Dicke model of 10 + 1 qubits with a diamagnetic term and a direct dipole coupling

Qubits with Pauli matrices X, Y, Z form groups of N = 10 and 1, and Σₛ sums over group s. They couple to an untruncated mode through q = a + a† and yₛ = ΣₛXᵢ/√Nₛ. In units of a's quantum,
H = a†a + 0.75Σ₁Zᵢ + Σ₂Zᵢ + 0.1q² + 0.2qy₁ + 0.4qy₂ + 0.5y₁y₂.
Enclose the ground energy E over all spin sectors, and ⟨q²⟩.

Bounds and percentage ranges are rounded outwards (lower ends down, upper ends up), and product states' energies are rounded up. Gaps and percentage errors come from the printed numbers.

With |A|² = A†A, a†a = |a − a†|²/4 + q²/4 − 1/2, so the commuting coordinates x = (q, y₁, y₂) have the potential xᵀKx/4, with K = [1.4, 0.4, 0.8; 0.4, 0, 1; 0.8, 1, 0]. The qubits' splittings are Δ = 1.5, 2. If each group were an oscillator (Holstein–Primakoff), the squared frequencies would be the eigenvalues of diag(1, 1.5, 2)(K + diag(0, 1.5, 2)), so z³ − 7.65z² + 13.23z − 6.48 = 0 and z ≈ 0.923, 1.29, 5.44. The unrounded roots estimate E as (Σ√z − 4.5)/2 − 8.5 ≈ −8.53569. A product state with ⟨X⟩ = 0, 0, and each mode in its best Gaussian state, gives E ≤ −8.4083. Ritz's method on 682 permutation-symmetric states about it gives E ≤ −8.5210, a gain of C ≈ 0.113.

From below, subtract |A|²/4 for one operator A on each mode and each qubit, as if the ground state were a Gaussian in x.
For a: A = (a − a†) + 1.13q + 0.11y₁ + 0.25y₂. Its commutator leaves (1.13 − 1)/2 = 0.065.
For a qubit of group 1: A = −icY + 1.24(X − y₁/√10) + (0.13q + 1.17y₁ + 0.36y₂)/√10. Its own X has the weight 1.24 + (1.17 − 1.24)/10 = 1.233, so c = 1.5/1.233 ≈ 1.21655 makes the commutator supply 0.75Z. In the sum over the group, Σ(X − y/√N)² = N − y² and its cross terms cancel, so the group costs 10(c² + 1.24²)/4 ≤ 7.544.
For the single qubit: A = −icY + 0.32q + 0.38y₁ + 1.46y₂, with c = 2/1.46. Adding 1.53²(y₂² − 1)/4 = 0 makes its cost (c² + 1.53²)/4 ≤ 1.0544.
Let W's rows be the linear forms in x that end each A. What is left of K is
K + diag(0, 1.24², 1.53²) − WᵀW = [0.0038, 0.002, 0.0035; 0.002, 0.0122, −0.0035; 0.0035, −0.0035, 0.0172].
That is positive semidefinite, with the nonzero pivots 0.0038, 0.011, 0.011, so E ≥ 0.065 − 7.544 − 1.0544 = −8.5334.

With more digits, and with parts of W left out:
restriction | lower bound | gap/C | time
no x in the mode's A (adiabatic) | −9.075 | 4.9 | 10 ms
W diagonal | −9.115 | 5.3 | 10 ms
no q in the qubits' A | −8.598 | 0.68 | 10 ms
no y in the mode's A | −8.547 | 0.23 | 10 ms
no restriction | −8.5243 | 0.029 | 10 ms
The oscillator estimate is too low by 10% to 13% of C.

Re-optimized squares give H + 0.05q² ≥ −8.4796 and H − 0.05q² ≥ −8.5731. Subtracting E ≤ −8.521 and dividing shows 0.828 ≤ ⟨q²⟩ ≤ 1.042 in the ground state, where a's vacuum has 1.

With one thing changed, and C taken afresh in each row:
change | product state's energy (⟨X⟩ = 0) | oscillator estimate | E | gap/C
mode–qubit couplings × 0.25 | −8.4083 | −8.4916 | [−8.4856, −8.4838] | 0.024
× 0.5 | −8.4083 | −8.4999 | [−8.4930, −8.4910] | 0.024
× 0.75 | −8.4083 | −8.5143 | [−8.5058, −8.5033] | 0.026
× 1.5 | −8.4083 | −8.6080 | [−8.5826, −8.5760] | 0.039
× 2 | −8.408 | −8.782 | [−8.684, −8.667] | 0.066
each N × 4 | −33.9083 | −34.0357 | [−34.0323, −34.0307] | 0.013
each N × 20 | −169.90839 | −170.03569 | [−170.03496, −170.03457] | 0.0031